Ground state of 3 logarithmic charges on the interval (0, 1) beside 2 fixed charges

3 classical unit charges move on the interval (0, 1), with the pair energy −ln|x − x′|. Each also has the energy U(x) = −3 ln|x| − 3 ln|x − 1|, from a charge 3 fixed at 0 and a charge 3 fixed at 1. Find the lowest energy E₀, and how close small clusters come to it from below.

Bounds are rounded outwards (lower ones down, upper ones up). Gaps come from the printed bounds.

With the order fixed, every term is convex, so the energy lies above its tangent plane and a stationary point is that sector's minimum. Following Stieltjes, let y = Π(x − x_i). The force on x_i from the other mobile charges is y″/(2y′), and must equal U′ = −3/x − 3/(x − 1). So (x² − x)y″ + (12x − 6)y′ vanishes at all 3 zeros of y, and is a multiple of y. The leading power fixes the factor as 42.

The operator acts as x ↦ 12x − 6, x² ↦ 26x² − 14x, x³ ↦ 42x³ − 24x². Matching powers from the top, each coefficient is the one before times −3/2, −7/15, −1/7, so y is proportional to the shifted Jacobi polynomial 10x³ − 15x² + 7x − 1, with zeros at 0.276, 0.5, 0.724.

The energy needs only symmetric functions. The discriminant Π(x_i − x_j)² is 2⁻⁴·5⁻³, while |y(0)| = 2⁻¹·5⁻¹ and |y(1)| = 2⁻¹·5⁻¹. So
E₀ = 8 ln 2 + 7.5 ln 5,
which lies between 17.615961 and 17.615962.

Cluster bounds, for comparison. Averaging over all subsets of m charges, E is 6/(m(m − 1)) times the mean energy of a subset in the weaker field tU, with t = (m − 1)/2. The same equation gives a subset's minimum. The last column is the gap per pair, relative to the unit coupling.
m | t | polynomial | best positions | minimum | factor | lower bound | gap
2 | 1/2 | 14x² − 14x + 3 | 0.311, 0.689 | 5.59429 | 3 | 16.782 | 28%